Rydberg blockade on a 7-site patch of the triangular lattice, at detuning Δ = −1

7 atoms sit on a triangular grid of spacing 1:
   1   2
 3   4   5
   6   7
A radius of 1.3 blockades 12 pairs: 1–2, 1–3, 1–4, 2–4, 2–5, 3–4, 3–6, 4–5, 4–6, 4–7, 5–7, 6–7. No such pair may be doubly excited. In units of half the Rabi frequency, H = −Σ σˣᵢ − Δk on the allowed configurations, where k counts excited atoms and Δ = −1. Bound the lowest energy E₀.

Bounds, including those on Hψ/ψ, ⟨k⟩ and the cliques' levels, are rounded outwards (lower ones down, upper ones up). Widths come from the printed bounds.

Keeping the blockade only inside the cliques {1,2}, {3,4,6}, {5,7} enlarges the space, which can only lower the energy. Each clique is then a superatom whose drive grows as √size, with lowest level −(−1 + √(1 + 4×3))/2 > −1.303 and −(−1 + √(1 + 4×2))/2 = −1, so E₀ ≥ −1.303 − 2×1 = −3.303.

Off-diagonal elements are ≤ 0, so E₀ ≥ min Hψ/ψ for any ψ > 0 (Barta). The N(k) configurations with k excitations leave at most F(k) atoms free to be excited. Take ψ = 0.48ᵏ. Then Hψ/ψ (last column) is lowest for an excited set that leaves the most free:
k | N | such a set | its free atoms | F | −k/0.48 + k − 0.48F ≥
0 | 1 | {} | {1…7} | 7 | −3.36
1 | 7 | {1} | {5,6,7} | 3 | −2.53
2 | 9 | {1,5} | {6} | 1 | −2.65
3 | 2 | {1,5,6} | {} | 0 | −3.25
So this ψ gives E₀ ≥ −3.36. From above, ψ = 0.4ᵏ weights the rows by N×0.16ᵏ ≈ 1, 1.12, 0.230, 0.00819. The unrounded weights give ⟨k⟩ ≥ 0.680, so E₀ ≤ −(−1 + 2/0.4)⟨k⟩ ≤ −2.72.

Now let ψ be any function of k. Barta gives E₀ ≥ −2.85 if every ratio r(k) = ψ(k+1)/ψ(k) has F(k)r(k) ≤ 2.85 + k − k/r(k−1). Rounding each down:
  r(0) = 2.85/7 → 0.407
  r(1) = (2.85 + 1 − 1/0.407)/3 → 0.464
  r(2) = (2.85 + 2 − 2/0.464)/1 → 0.539
and finally 2.85 + 3 − 3/0.539 ≈ 0.28 ≥ 0. This is a tridiagonal eigenproblem with squared off-diagonals (k+1)F(k) = 7, 6, 3. Rayleigh's upper bound replaces F(k) by its mean (k+1)N(k+1)/N(k), giving 7, 2²×9/7 ≈ 5.14, 3²×2/9 ≈ 2.00.

Or each excited atom brings its own factor:
atoms | neighbours | factor | true occupation ≈
1, 2, 3, 5, 6, 7 | 1: {2,3,4} | 0.49 | 0.12
4 | 4: {1,2,3,5,6,7} | 0.24 | 0.03
Of the 19 configurations, none is worse than the first of these three:
  none excited, all free: −6×0.49 − 0.24 ≥ −3.180
  {4} excited, none free: 1 − 1/0.24 ≥ −3.167
  {1,5,6} excited, none free: 3 − 3/0.49 ≥ −3.123
So E₀ ≥ −3.180, against −3.36 with one factor.

Barta's and Rayleigh's bounds, each optimized separately, with parameters counted after symmetry and widths relative to the 2.76401 that driving provably gains:
  ψ(k), from the two tridiagonal eigenvalues (3 parameters): [−2.8453, −2.7336], 4.0%
  a factor per excited atom (2 parameters): [−3.1617, −2.7583], 15%
  × a function of k (4 parameters): [−2.7857, −2.7622], 0.85%
  × a factor per free atom (5 parameters): [−2.76402, −2.76401], <0.001%
  eigenvector (all 19 configurations): [−2.76402, −2.76401]

Eigenvectors also give E₀ ≥ −2.588 at Δ = −1.25 and −2.9593 at −0.75. By concavity in Δ, the ground state's ⟨k⟩ lies between 4(2.76401 − 2.588) = 0.70404 and 4(2.9593 − 2.76401) = 0.78116.